The order of the low levels of Li₂H₂⁶⁺ (60° rhombus, R = 1.25 bohr)

Two electrons move in the continuum around fixed nuclei: H(1), Li(1), H(2) and Li(2) go round a rhombus of side R, whose angle at H(1) is 60°, where R = 1.25. In atomic units Ĥ = h₁ + h₂ + 1/r₁₂, with h = −∇²/2 − 1/r_H(1) − 3/r_Li(1) − 1/r_H(2) − 3/r_Li(2). Energies omit the nuclear repulsion, 4·3/1.25 + 9/1.25 + 1/2.165 ≈ 17.262. The point group is D2h, with H(1) at (1.08, 0, 0), Li(1) at (0, 0.63, 0), H(2) at (−1.08, 0, 0) and Li(2) at (0, −0.63, 0). Levels are numbered 1¹Ag, 2¹Ag, … in each sector. How much of their order can be proved?

Bounds are rounded outwards (lower ones down, upper ones up). Gaps come from the printed numbers.

The states of h below −2.4 are counted by the eigenvalues above 1 of its Birman–Schwinger kernel. Expanding that in 1540 Sturmians, with a bound on the rest, shows that eigenvalue number 14 is at most 0.969, so there are only 13: 4×ag + 2×b₂u + 2×b₃u + 2×b₁u + b₁g + b₃g + b₂g. Gaussian orbitals |i⟩ approximate those, and 3×ag + b₃u + 2×b₂u + b₁g + b₃g + b₂g + b₁u more allow for correlation. Bounds on their residuals prove h ≥ Σ eᵢ|i⟩⟨i| − 2.4(1 − P), where P projects on all 23. These are the main ones used below, with their radius about the centre of charge, their mean inverse distance from each kind of centre (which shows where they sit) and their e:

orbital | √⟨r²⟩ | ⟨1/r_H(1)⟩ | ⟨1/r_Li(1)⟩ | e
1ag | 0.737 | 0.85 | 1.87 | −9.071
1b₂u | 0.839 | 0.79 | 2.06 | −7.855
1b₃u | 1.15 | 1.12 | 0.93 | −5.289
1b₁u | 1.18 | 0.73 | 0.94 | −4.655
2ag | 1.3 | 1.06 | 1.02 | −4.355
3ag | 1.5 | 0.64 | 0.90 | −3.850
1b₁g | 1.5 | 0.72 | 0.80 | −3.430
2b₂u | 1.9 | 0.54 | 0.78 | −3.266

Without repulsion a configuration has its bare energy, the sum of its e. A state with an electron outside P is only known to lie above −9.071 − 2.4 = −11.471, a ceiling on every bound from these orbitals. Bazley's projection restores part of the repulsion: by Cauchy–Schwarz, 1/r₁₂ is at least the operator that is (Q r₁₂ Q)⁻¹ on a set Q of configurations and 0 elsewhere, so that replacement lowers every level. Here Q holds all 529 products, and the true Ĥ in the same space gives upper bounds (21 s). Each gap is relative to the level's distance below the one-electron ion at −9.070.

level | leading configuration (uncertified) | its bare energy | lower | upper | gap
1¹Ag | (1ag)² 95% | −9.071 − 9.071 = −18.142 | −16.926 | −16.866 | 0.77%
1³B₂u | 1ag 1b₂u over 99% | −9.071 − 7.855 = −16.926 | −16.106 | −16.093 | 0.19%
1¹B₂u | 1ag 1b₂u 97% | −9.071 − 7.855 = −16.926 | −15.282 | −15.114 | 2.8%
2¹Ag | (1b₂u)² 92% | −7.855 − 7.855 = −15.710 | −14.426 | −14.301 | 2.4%
1³B₃u | 1ag 1b₃u 99% | −9.071 − 5.289 = −14.360 | −13.563 | −13.534 | 0.65%
1¹B₃u | 1ag 1b₃u 98% | −9.071 − 5.289 = −14.360 | −13.435 | −13.363 | 1.7%
1³B₁u | 1ag 1b₁u 99% | −9.071 − 4.655 = −13.726 | −12.922 | −12.903 | 0.50%
1¹B₁u | 1ag 1b₁u 97% | −9.071 − 4.655 = −13.726 | −12.799 | −12.755 | 1.2%
1³Ag | 1ag 2ag 96% | −9.071 − 4.355 = −13.426 | −12.674 | −12.648 | 0.73%
3¹Ag | 1ag 2ag 89% | −9.071 − 4.355 = −13.426 | −12.578 | −12.504 | 2.2%
1³B₁g | 1b₂u 1b₃u 97% | −7.855 − 5.289 = −13.144 | −12.348 | −12.318 | 0.92%
1¹B₁g | 1b₂u 1b₃u 89% | −7.855 − 5.289 = −13.144 | −12.348 | −12.314 | 1.0%
2³Ag | 1ag 3ag 95% | −9.071 − 3.850 = −12.921 | −12.199 | −12.169 | 0.97%
4¹Ag | 1ag 3ag 89% | −9.071 − 3.850 = −12.921 | −12.089 | −12.006 | 2.8%
2³B₁g | 1ag 1b₁g 97% | −9.071 − 3.430 = −12.501 | −11.804 | −11.763 | 1.5%
1¹B₃g | 1b₂u 1b₁u 60% | −7.855 − 4.655 = −12.510 | −11.796 | −11.779 | 0.63%
2³B₂u | 1ag 2b₂u 96% | −9.071 − 3.266 = −12.337 | −11.760 | −11.740 | 0.75%
1³B₃g | 1b₂u 1b₁u 71% | −7.855 − 4.655 = −12.510 | −11.759 | −11.738 | 0.79%
2¹B₂u | 1ag 2b₂u 85% | −9.071 − 3.266 = −12.337 | −11.745 | −11.718 | 1.0%
2¹B₁g | 1ag 1b₁g 89% | −9.071 − 3.430 = −12.501 | −11.736 | −11.662 | 2.9%

The same calculation puts every other level at −11.569 or above, so exactly 11·1 + 9·3 = 38 states lie lower, counting each level's spin and spatial degeneracy. The proved order is 1¹Ag < 1³B₂u < 1¹B₂u < 2¹Ag < 1³B₃u < 1¹B₃u < 1³B₁u < 1¹B₁u < 1³Ag < 3¹Ag < {1³B₁g, 1¹B₁g} < 2³Ag < 4¹Ag < {2³B₁g, 1¹B₃g} < {2³B₂u, 1³B₃g, 2¹B₂u, 2¹B₁g}, with chains of overlapping enclosures in braces. Within braces, 2³B₂u and 1³B₃g lie below 2¹B₁g. Repulsion puts 2³B₂u below 2¹B₁g, although 1ag 2b₂u starts 0.164 above 1ag 1b₁g.

Separate Temple–Lehmann bounds with correlated Gaussians narrow 1¹Ag to [−16.8705721, −16.8704934], 1³B₂u to [−16.0935884, −16.0935605] and 1¹B₂u to [−15.1274828, −15.1274082].

Where one configuration makes up at least half of both a triplet and a singlet of the same symmetry, the best of these enclosures test Hund's rule. The means are those of the pure configuration in each spin:

configuration | levels | ⟨r₁₂⟩ | ⟨1/r₁₂⟩ | singlet − triplet | lower level
1ag 1b₂u | 1³B₂u, 1¹B₂u | 1.31, 0.701 | 0.843, 1.93 | [0.9660777, 0.9661802] | triplet
1ag 1b₃u | 1³B₃u, 1¹B₃u | 1.36, 1.20 | 0.844, 1.05 | [0.099, 0.200] | triplet
1ag 1b₁u | 1³B₁u, 1¹B₁u | 1.37, 1.22 | 0.849, 1.04 | [0.104, 0.167] | triplet
1ag 2ag | 1³Ag, 3¹Ag | 1.43, 1.40 | 0.805, 0.959 | [0.070, 0.170] | triplet
1b₂u 1b₃u | 1³B₁g, 1¹B₁g | 1.35, 1.33 | 0.854, 0.927 | [−0.030, 0.034] | undecided
1ag 3ag | 2³Ag, 4¹Ag | 1.57, 1.51 | 0.773, 0.967 | [0.080, 0.193] | triplet
1ag 1b₁g | 2³B₁g, 2¹B₁g | 1.59, 1.57 | 0.743, 0.818 | [0.027, 0.142] | triplet
1ag 2b₂u | 2³B₂u, 2¹B₂u | 1.91, 1.89 | 0.625, 0.712 | [−0.005, 0.042] | undecided
1b₂u 1b₁u | 1³B₃g, 1¹B₃g | 1.36, 1.34 | 0.857, 0.941 | [−0.058, −0.020] | singlet